The second gap of the optical lattice −2 cos 2x

An atom on the infinite line has H = −d²/dx² + V with V = −2 cos 2x, of period π, in recoil units. Bound the gap between bands 2 and 3.

Bounds are rounded outwards (lower ones down, upper ones up). Percentages, and bounds on the gap for this V, come from the printed numbers.

V is even, so by Floquet theory gap n lies between the levels aₙ and bₙ that grow out of cos nx and sin nx. Here they are a₂ and b₂, of period π. Adding the amplitudes gives V ≥ v = −2.

a₂ is the second level among 1, cos 2x, cos 4x, …, where
V × 1 = −2 cos 2x
V cos 2x = −1 − cos 4x
V cos 4x = −cos 2x − cos 6x
Twice the mean of f(H − E)g, for f and g up to cos 4x, is the matrix

  [−2E, −2, 0]
  [−2, 4 − E, −1]
  [0, −1, 16 − E]

At E = 4.3716 its pivots in Gaussian elimination (exact in sign) are −8.74, 0.0859 and −0.0133. As two are negative, min–max gives a₂ < 4.3716. On the omitted waves H − E ≥ q² + v − E, where q ≥ 6 is the wave number. So the Schur complement is at least the matrix minus Σ uuᵀ/(q² + v − E), with u each wave's column of couplings. For the lower bound take E = 4.3712:

omitted | u | denominator
cos 6x | (0, 0, −1) | 36 − 2 − 4.3712 = 29.6288

The entries that change are
(3, 3): 11.6288 − 1/29.6288 ≈ 11.59505

The pivots become −8.74, 0.0863 and 0.0130. As only one is negative, a₂ ≥ 4.3712.

b₂ is the lowest level among sin 2x, sin 4x, sin 6x, …, where
V sin 2x = −sin 4x
V sin 4x = −sin 2x − sin 6x
V sin 6x = −sin 4x − sin 8x
Up to sin 6x the matrix is

  [4 − E, −1, 0]
  [−1, 16 − E, −1]
  [0, −1, 36 − E]

At E = 3.9171 its pivots are 0.0829, 0.0202 and −17.5. As one is negative, b₂ < 3.9171. For the lower bound take E = 3.917:

omitted | u | denominator
sin 8x | (0, 0, −1) | 64 − 2 − 3.917 = 58.083

The entries that change are
(3, 3): 32.083 − 1/58.083 ≈ 32.06578

The pivots become 0.0830, 0.0348 and 3.34. As none is negative, b₂ ≥ 3.917.

So 0.4541 ≤ a₂ − b₂ ≤ 0.4546. With other numbers of waves in each sector:

waves | b₂ | a₂ | uncertainty/gap | time
2 | [3.91701, 3.91724] | [4.355, 4.450] | 21% | 2 ms
3 | [3.91702476, 3.91702489] | [4.37128, 4.37152] | 0.053% | 2 ms
4 | [3.91702477, 3.91702478] | [4.37130097, 4.37130110] | 3.1×10⁻⁵% | 2 ms

The gap therefore lies in [0.45427619, 0.45427633].

Perturbatively, a₂ − b₂ is about twice the amplitude for scattering from wave number −2 to 2. Keeping only forward steps:
−2 → 0 → 2: (−1)×(−1)/4 ≈ 0.250
Twice that is about 0.500, which is 1.10 times the true value.

Changing one amplitude:

amplitude of cos 2x | a₂ − b₂
−0.5 | [0.0310, 0.0311]
−1 | [0.121, 0.122]
−2 | [0.454, 0.455]
−4 | [1.50, 1.51]